Grand potential of free fermions on a three-dimensional net with coordination 2, 3, 4, 5 and 6 at T = 1/2

The infinite net has sites A to E in each cell (r₁,r₂,r₃). The bonds are A–B, A–B(0,1,0), A–B(0,1,−1), A–C, A–C(0,0,−1), B–E, B–E(0,−1,0), B–E(0,0,−1), C–D(−1,0,0), D–E and their translates, where a bare letter means cell 0. Spinless fermions hop with the one-particle matrix h, whose elements are −1 on every bond, at zero chemical potential. With Boltzmann's constant 1, bound W = −T ln 2 − Ω, where Ω is the grand potential per site.

Bounds are rounded outwards (lower ones down, upper ones up), and the gaps between them come from the printed numbers. The factor by which the site weights grow is rounded up to a multiple of 1/2.

Over h's eigenvalues ε, Ω = ⟨ε⟩/2 − T⟨ln 2cosh(ε/2T)⟩. So W is the mean of g(x) = (1/2) ln cosh(√x) over the spectrum of x = h². As a sum of T ln(1 + x/ν²) over Matsubara frequencies ν, g has derivatives of alternating sign. The absolute entries of h map the site weights (6, 7, 3, 2, 5) to (27, 33, 14, 8, 23), at most 5 times as much, so x ≤ 25.

Summing the squares in a row of hᵏ gives the diagonal of h²ᵏ.
At A, h²: 5×1² = 5; h⁴: 5² + 5×2² + 9×1² = 54; h⁶: 2×13² + 12² + 2×8² + 2×5² + 4² + 2×3² + 11×2² + 9×1² = 747.
At B, h²: 6×1² = 6; h⁴: 6² + 7×2² + 7×1² = 71; h⁶: 2×13² + 12² + 3×11² + 2×5² + 4×4² + 2×3² + 11×2² + 7×1² = 1028.
At C, h²: 3×1² = 3; h⁴: 3² + 2² + 7×1² = 20; h⁶: 2×8² + 2×4² + 2×3² + 6×2² + 13×1² = 215.
At D, h²: 2×1² = 2; h⁴: 2² + 5×1² = 9; h⁶: 5² + 4² + 4×2² + 15×1² = 72; h⁸: 3×12² + 3×9² + 5×4² + 4×3² + 16×2² + 16×1² = 871.
At E, h²: 4×1² = 4; h⁴: 4² + 3×2² + 10×1² = 38; h⁶: 3×11² + 5² + 4×4² + 2×3² + 8×2² + 12×1² = 514.

For k = 0, 1, …, the moments mₖ = ⟨xᵏ⟩ begin 1, 4, 192/5, 2576/5, 7984, 132948, 11549988/5, 206469276/5. The means of (25 − x)xᵏ begin 21, 308/5, 2224/5, 4896, 66652, 5068512/5.

A Gauss, Radau or Lobatto rule replaces the spectrum by a few weighted nodes with the same moments up to order K, fixing none, one or both ends of x's range as nodes. The others are the roots of a polynomial that is orthogonal under the weight which vanishes at those ends. The rule integrates a Hermite interpolant of g, whose remainder has one sign, so rules with a node at 0 give lower bounds and the others upper bounds.
K = 1: Lobatto gives (21/25) g(0) + (4/25) g(25), so W ≥ 0.344.
   Gauss gives g(4), so W ≤ 0.663.
K = 2: Radau gives (7/12) g(0) + (5/12) g(48/5), so W ≥ 0.501.
   Radau gives (315/331) g(44/15) + (16/331) g(25) ≈ 0.5004 + 0.1041, so W ≤ 0.605.
K = 3: Lobatto gives 0.4988 g(0) + 0.4798 g(556/77) + 0.02141 g(25) ≈ 0 + 0.479 + 0.046, so W ≥ 0.525.
   Gauss, from the roots of 35x² − 565x + 916, gives 0.8261 g(1.828) + 0.1739 g(14.31) ≈ 0.299 + 0.269, so W ≤ 0.568.
K = 4: Radau, from the roots of 229x² − 4747x + 16076, gives 0.36586 g(0) + 0.52790 g(4.2634) + 0.10624 g(16.466) ≈ 0 + 0.366 + 0.179, so W ≥ 0.545.
   Radau, from the roots of 4333x² − 58919x + 81052, gives 0.7778 g(1.553) + 0.21326 g(12.045) + 0.008937 g(25) ≈ 0.2460 + 0.2963 + 0.0192, so W ≤ 0.562.
K = 5: Lobatto, from the roots of 162104x² − 3012535x + 8868740, gives 0.3282 g(0) + 0.5386 g(3.668) + 0.12936 g(14.916) + 0.0037965 g(25) ≈ 0 + 0.33488 + 0.20500 + 0.00818, so W ≥ 0.5480.
   Gauss, from the roots of 29408x³ − 767679x² + 4616217x − 4136996, gives 0.6560 g(1.083) + 0.2702 g(7.349) + 0.07376 g(17.67) ≈ 0.1526 + 0.2732 + 0.1295, so W ≤ 0.5553.

Gaps are relative to the last row's midpoint, W ≈ 0.552, and some odd K are skipped.
K | W ≥ | W ≤ | gap/W
6 | 0.5507 | 0.5541 | 0.62%
7 | 0.5512 | 0.5527 | 0.27%
8 | 0.55176 | 0.55243 | 0.12%
10 | 0.55196 | 0.55211 | 0.027%
12 | 0.552014 | 0.552047 | 0.0060%
14 | 0.5520242 | 0.5520316 | 0.0013%
These rules and 14 exact moments took 0.6 s. The high-temperature series begins 1 − 8/5 + 1288/225 − 8483/315 ≈ −21.81, with growing terms. Over a range of T, K = 8 gives:
T | W ≥ | W ≤
2 | 0.229354 | 0.229355
1 | 0.386333 | 0.386338
1/2 | 0.55176 | 0.55243
1/4 | 0.6732 | 0.6814
1/8 | 0.740 | 0.763

Now reverse the hopping's sign on the bond B–E and its translates.
At A, h²: 5×1² = 5; h⁴: 5² + 3×2² + 9×1² = 46; h⁶: 11² + 10² + 9² + 2×8² + 3² + 8×2² + 12×1² = 483.
At B, h²: 6×1² = 6; h⁴: 6² + 3×2² + 7×1² = 55; h⁶: 11² + 10² + 3×9² + 7² + 3² + 8×2² + 10×1² = 564.
At C, h²: 3×1² = 3; h⁴: 3² + 2² + 7×1² = 20; h⁶: 2×8² + 4² + 6×2² + 15×1² = 183.
At D, h²: 2×1² = 2; h⁴: 2² + 5×1² = 9; h⁶: 5² + 4² + 2×2² + 15×1² = 64.
At E, h²: 4×1² = 4; h⁴: 4² + 2² + 10×1² = 30; h⁶: 2×9² + 7² + 5² + 6×2² + 14×1² = 274.
The moments become 1, 4, 32, 1568/5, 16752/5, 37564, …, first differing at m₂. With the same K for both models, it takes K = 4 to prove that this lowers Ω, by W ≥ 0.5625 against the old bound to more digits, W ≤ 0.5615.